Closed walks for free fermions on the infinite trellis lattice

Each site has one fermion mode, and the number of particles is free. Letters name the sites of a cell, subscripts give the cell's coordinates, and H is the sum of h over all translations. Enclose the ground-state energy per cell, e₀, for
  (a) h = (a₀₀†a₁₀ + b₀₀†b₁₀ − a₀₀†b₀₀ − b₀₀†a₀₁ − b₀₀†a₁₁ + h.c.) − a₀₀†a₀₀ − b₀₀†b₀₀
  (b) h = (−2a₀₀†a₁₀ − 2b₀₀†b₁₀ − 3a₀₀†b₀₀ − 2b₀₀†a₀₁ − 2b₀₀†a₁₁ + h.c.) + a₀₀†a₀₀ + b₀₀†b₀₀

Bounds, including intermediate ones, are rounded outwards (lower ones down, upper ones up). Percentages come from the rounded numbers as printed.

(a) Let T be the one-particle matrix, with traces per cell. Filling its negative levels gives e₀ = (tr T − S)/2, with S = tr |T|. S is bounded through the traces of powers of T, which are sums over closed walks. Here tr T = −2. Applied to each site's unit vector, T, T² and T³ give the nonzero amplitudes (with × marking repeats)
  site a (and b, in another order): {−1 ×4, 1 ×2}, {−2 ×4, −1 ×2, 1 ×6, 2, 6}, {−14, −10, −8 ×2, −3 ×4, −2, −1 ×4, 1 ×2, 2 ×2, 3 ×4, 4 ×2, 12 ×2}
Their squared norms add up to tr T² = 2·6 = 12, tr T⁴ = 2·64 = 128 and tr T⁶ = 2·834 = 1668. By Hölder's inequality, √((tr T²)³/tr T⁴) ≤ S ≤ √(n tr T²) for n sites. That is √(12³/128) ≤ S ≤ √(2·12), or 3.6742 ≤ S ≤ 4.8990.

By the rows' sums of absolute values, every level has a size x between 0 and 6. Sum over the levels a polynomial that is nonnegative there, and whose only odd power is x:
  (x − 2)²(6 − x)(x + 10) = −x⁴ + 72x² − 256x + 240, so S ≤ (−128 + 72·12 + 240·2)/256 = 19/4 = 4.75
  (x² − 5x + 5)²(x² + 10x + 30) = x⁶ − 35x⁴ + 575x² − 1250x + 750, so S ≤ (1668 − 35·128 + 575·12 + 750·2)/1250 = 4.4704
  x(x − 3)²(6 − x)(2x² + 24x + 81) = −2x⁶ + 117x⁴ − 2349x² + 4374x, so S ≥ (2·1668 − 117·128 + 2349·12)/4374 = 2758/729 ≥ 3.7832
Finally, e₀ = (−2 − S)/2.

Hence −3.2352 ≤ e₀ ≤ −2.8916, a gap of 18% of the upper bound's depth below the spectrum's mean (at −1). A grid of wavevectors gives −3.157 (uncertified).

(b) Here tr T = 2. Applied to each site's unit vector, T, T² and T³ give the nonzero amplitudes
  site a (and b): {−3, −2 ×4, 1}, {−6, 4 ×4, 6 ×4, 8 ×2, 12 ×2, 26}, {−156, −120 ×2, −90 ×2, −36 ×6, −24 ×3, −18 ×6, −12 ×4, −8 ×4, 12 ×2, 28}
So tr T² = 2·26 = 52, tr T⁴ = 2·1336 = 2672 and tr T⁶ = 2·82688 = 165376. By Hölder's inequality, √(52³/2672) ≤ S ≤ √(2·52), or 7.2541 ≤ S ≤ 10.1981.

Now x ≤ 12:
  (2x − 9)²(12 − x)(x + 21) = −4x⁴ + 1251x² − 9801x + 20412, so S ≤ (−4·2672 + 1251·52 + 20412·2)/9801 ≤ 9.7121
  (x² − 11x + 24)²(x² + 22x + 145) = x⁶ − 170x⁴ + 13465x² − 63888x + 83520, so S ≤ (165376 − 170·2672 + 13465·52 + 83520·2)/63888 ≤ 9.0527
Finally, e₀ = (2 − S)/2.

Hence −3.5264 ≤ e₀ ≤ −2.6270, a gap of 25% of the upper bound's depth below the spectrum's mean (at 1). A grid of wavevectors gives −3.304.